Ising model on the trillium lattice: how to share the energy among clusters

The infinite trillium lattice has sites (2,1,−1), (0,0,0), (−1,2,1), (1,−1,2), repeated with periods (4,0,0), (0,4,0) and (0,0,4), with metric R² = x² + y² + z². Each site has a spin σ = ±1, and H = Σ J σᵢσⱼ, counting each pair once, with couplings labelled by symmetry class.

class | R² | example | pairs per site
1 | 6 | (2,1,−1) to (0,0,0) | 3
2 | 14 | (0,0,0) to (3,2,1) | 6
3 | 16 | (0,0,0) to (4,0,0) | 3
4 | 22 | (0,0,0) to (−3,3,2) | 3

Bound the ground-state energy per site, E₀, for (J₁, J₂, J₃, J₄) = (4, 1, 3, 1), (−8, 2, 3, 2) and (3, 1, 1, 1).

Lower bounds given as decimals are rounded down. Gaps come from the printed bounds.

With spatial averages C = ⟨σᵢσⱼ⟩, the energy per site is E = 3J₁C₁ + 6J₂C₂ + 3J₃C₃ + 3J₄C₄. If a cluster's energy ε averages to E over its symmetry images, then E₀ ≥ min ε. Equal shares divide each coefficient by the number of such terms in the cluster. Optimized shares, from a linear program, move weight between terms that are congruent under the lattice's symmetries. Consistent marginals also allow differences of congruent products that are not in H, which average to zero too. Every bound is checked exactly on all states. The clusters need not be nested, and a site's letter also stands for its value.

sites | cluster | terms in C₁, C₂, C₃, C₄ | states up to symmetry
6 | a (3,2,−3), b (1,−1,−2), c (1,3,−2), d (0,0,0), e (4,0,0), f (3,2,1) | 3, 6, 3, 3 | 16
7 | a (1,−1,−2), b (−2,1,−1), c (2,1,−1), d (0,0,0), e (−1,−2,1), f (−1,2,1), g (1,−1,2) | 9, 6, 3, 3 | 32
9 | a (2,1,−1), b (0,0,0), c (4,0,0), d (3,−2,1), e (−1,2,1), f (3,2,1), g (1,−1,2), k (1,3,2), l (2,1,3) | 13, 14, 5, 1 | 272
12 | a (4,0,−4), b (3,−2,−3), c (3,2,−3), d (1,−1,−2), e (5,−1,−2), f (1,3,−2), g (0,0,0), k (4,0,0), l (0,4,0), m (−1,2,1), o (3,2,1), p (1,3,2) | 15, 12, 9, 9 | 720

The 7-site cluster can be checked by hand. The table below lists its states up to symmetry and a flip of all spins, with their sums of the terms in C₁, C₂, C₃, C₄, and their energies.
For (4, 1, 3, 1), equal shares for (C₁, C₂, C₃, C₄) are (4/3, 1, 3, 1), which gives ε₁ ≥ −10. Adding −(1/3)(ac + bf + eg) + (1/6)(ad + bd + cd + de + df + dg), which averages to 0, gives ε₁′ ≥ −9.
For (−8, 2, 3, 2), equal shares are (−8/3, 2, 3, 2), which gives ε₂ ≥ −67/3. Adding (14/3)(ac + bf + eg) − (7/3)(ad + bd + cd + de + df + dg), which averages to 0, gives ε₂′ ≥ −13.
For (3, 1, 1, 1), equal shares are (1, 1, 1, 1), which gives ε₃ ≥ −3.

abcdefg | sums of its terms | 3ε₁ | ε₁′ | 3ε₂ | ε₂′ | ε₃
+++++++ | 9, 6, 3, 3 | 90 | 30 | 9 | 3 | 21
++++++− | 5, 2, 1, 1 | 38 | 13 | −13 | −9 | 9
+++++−− | 1, 2, −1, −1 | −2 | 0 | −11 | −13 | 1
++++−+− | 5, −2, −1, −1 | 2 | 0 | −67 | −13 | 1
++++−−+ | 1, −2, 3, −1 | 22 | 8 | 1 | −9 | 1
++++−−− | 1, −2, 1, −3 | −2 | −1 | −29 | −5 | −3
+++−+++ | −3, 6, 3, 3 | 42 | 12 | 105 | 63 | 9
+++−++− | −3, 2, 1, 1 | 6 | 1 | 51 | 31 | 1
+++−+−− | −3, 2, −1, −1 | −18 | −6 | 21 | 7 | −3
+++−−+− | 1, −2, −1, −1 | −14 | −6 | −35 | 7 | −3
+++−−−+ | −3, −2, 3, −1 | 6 | 2 | 33 | 11 | −3
++−++−− | −3, 6, −3, −3 | −30 | −9 | 15 | −9 | −3
++−+−++ | 1, −2, −1, 3 | −2 | 0 | −11 | −13 | 1
++−+−+− | 1, −2, −3, 1 | −26 | −9 | −41 | −9 | −3
++−+−−+ | −3, −2, 1, 1 | −6 | −1 | 27 | −5 | −3
++−−−++ | −3, −2, −1, 3 | −18 | −6 | 21 | 7 | −3

For (4, 1, 3, 1), take σ = −1 only where x + y − z ≡ 0, 6 mod 8 (8-site cell). Its moments (C₁, C₂, C₃, C₄) are (0, 0, −1, 0), so E₀ ≤ −9. The table gives a lowest state of each cluster under equal shares, and its lower bounds. Gaps, in brackets, are relative to the ordering energy (a uniformly random configuration’s energy minus this one’s), 9. Consistent marginals gain nothing over optimized shares on these clusters. An entry “same” repeats the bound to its left.

sites | lowest state | equal | optimized
6 | ++−−+− | −18 (100%) | same
7 | ++−++−− | −10 (11%) | −9
9 | ++−++−−+− | −1098/91 (34%) | −9
12 | ++−−+++−−−+− | −52/5 (16%) | −9

So E₀ = −9. On 7 sites equal shares pick ++−++−−, which, averaged over the cluster's symmetries, gives ⟨ad⟩ = 0 but ⟨ac⟩ = −1, although these are congruent.

For (−8, 2, 3, 2), take σ = −1 only where y + z ≡ 0, 1, 7 mod 8 (8-site cell). Its moments are (1/3, −1/3, −1/3, 1/3), so E₀ ≤ −13. Gaps, in brackets, are relative to the ordering energy, 13. Consistent marginals gain nothing over optimized shares on these clusters.

sites | lowest state | equal | optimized
6 | ++++−− | −33 (154%) | same
7 | ++++−+− | −67/3 (72%) | −13
9 | +++++−+−− | −22.346 (72%) | −261/17 (18%)
12 | +++−++−−++−+ | −101/5 (55%) | −303/19 (23%)

So E₀ = −13.

For (3, 1, 1, 1), take σ = −1 only where x ≡ 0 mod 2 (4-site cell). Its moments are (−1/3, −1/3, 1, −1/3), so E₀ ≤ −3. Gaps, in brackets, are relative to the ordering energy, 3.

sites | lowest state | equal | optimized | marginals
6 | ++−−+− | −9 (200%) | same | same
7 | ++++−−− | −3 | same | same
9 | ++−+−−−++ | −6.732 (124%) | −13/3 (44%) | −21/5 (40%)
12 | +++−−−−−−+++ | −79/15 (76%) | −5 (67%) | same

So E₀ = −3. On 9 sites equal shares pick ++−+−−−++, which gives ⟨be⟩ = −1 but ⟨ac⟩ = 0.

The linear programs for the two largest clusters took 0.2 s on 9 sites and 0.3 s on 12 sites.